Two unequal rooms joined by two doors

The hard box 0 < x < 6, 0 < y < 7 has a thin hard wall at x = 4, open for 0 < y < 1 and 2 < y < 7. Bound the lowest levels of the continuum −∇².

Bounds, including those on the lowest level's shift, are rounded outwards (lower ones down, upper ones up). Gaps, percentages and the shift come from the printed numbers.

Without the wall, the first levels are 85π²/1764 = 0.4756 and 193π²/1764 = 1.080. With the doors shut, the first is 65π²/784 = 0.8183. At energy E, the mode sin qy with q = mπ/7 has κ = √(q² − E), and with unit value at the wall and zero at both ends, its slope drops there by D = κ(coth 4κ + coth 2κ).

Weinstein's method lowers the levels by relaxing ψ = 0 on the wall to the single condition ∫gψ dy = 0. Take g = 1 on (1, 1.25), 1 on (1.25, 1.75) and 4 on (1.75, 2), so that G = ∫g sin qy dy = [cos(q) + 3 cos(7q/4) − 4 cos(2q)]/q. At E = 0.546:

m | κ | D | G | G²/D ≤
1 | 0.58701i | −0.3316 | 1.1772 | −4.179
2 | 0.5096 | 1.189 | 1.686 | 2.391
3 | 1.126 | 2.277 | 1.2664 | 0.705
4 | 1.636 | 3.277 | 0.212 | 0.014
5 | 2.119 | 4.239 | −0.827 | 0.162
6 | 2.5894 | 5.179 | −1.2607 | 0.307
7 | 3.0535 | 6.107 | −0.916 | 0.138
8 | 3.5135 | 7.027 | −0.110 | 0.002
9 | 3.971 | 7.942 | 0.5912 | 0.045
10 | 4.4267 | 8.853 | 0.753 | 0.065

The later terms add at most 0.317, for a total of at most −0.033. A negative total means that the constraint removes the one level below E, so λ₁ ≥ 0.546. From above, let ψ solve −∇²ψ = Eψ in each room. Across the doors it is piecewise linear, with 0 at the ends and 0 at 0.5, 2 at 2.5 and 3 at 4.5. Its transform is F = [−4 sin(2q) + 7/2 sin(5q/2) + 17/10 sin(9q/2)]/q². At E = 0.56:

m | κ | D | F | F²D ≤
1 | 0.59882i | −0.4131 | 7.734 | −24.70
2 | 0.4957 | 1.169 | −3.0935 | 11.19
3 | 1.1193 | 2.265 | −1.596 | 5.77
4 | 1.6318 | 3.268 | −0.006 | 0.01
5 | 2.1155 | 4.232 | 0.131 | 0.08
6 | 2.587 | 5.174 | 0.539 | 1.51
7 | 3.051 | 6.102 | 0.527 | 1.70
8 | 3.5115 | 7.023 | −0.182 | 0.24
9 | 3.9693 | 7.939 | −0.438 | 1.53
10 | 4.425 | 8.850 | −0.173 | 0.27

The later terms add at most 2.07, for a total of at most −0.33. This has the sign of ∫|∇ψ|² − Eψ², so λ₁ ≤ 0.56. With several functions of each kind the sums become matrices, whose negative eigenvalues count the levels. The first row below starts afresh, with a constant g on each piece of wall and a single hat function in each door, and later rows subdivide these, most finely near the wall's tips.

functions g, ψ | λ₁ | λ₂ | λ₃ | λ₄ | λ₁'s gap/shift | time
1, 2 | 0.540 to 0.583 | 1.190 to 1.233 | 1.42 to 1.56 | 1.99 to 2.43 | 16% | 0.1 s
4, 5 | 0.5465 to 0.5564 | 1.191 to 1.224 | 1.441 to 1.475 | 2.01 to 2.32 | 3.7% | 0.1 s
8, 12 | 0.5481 to 0.5500 | 1.191 to 1.196 | 1.445 to 1.451 | 2.018 to 2.042 | 0.71% | 0.1 s
18, 27 | 0.54866 to 0.54887 | 1.192 to 1.193 | 1.446 to 1.448 | 2.019 to 2.023 | 0.078% | 0.2 s

The shift of λ₁ from the shut room is 0.2694 to 0.2697, and the table divides by the first. That is 79% of what removing the wall would give, with 86% of it open.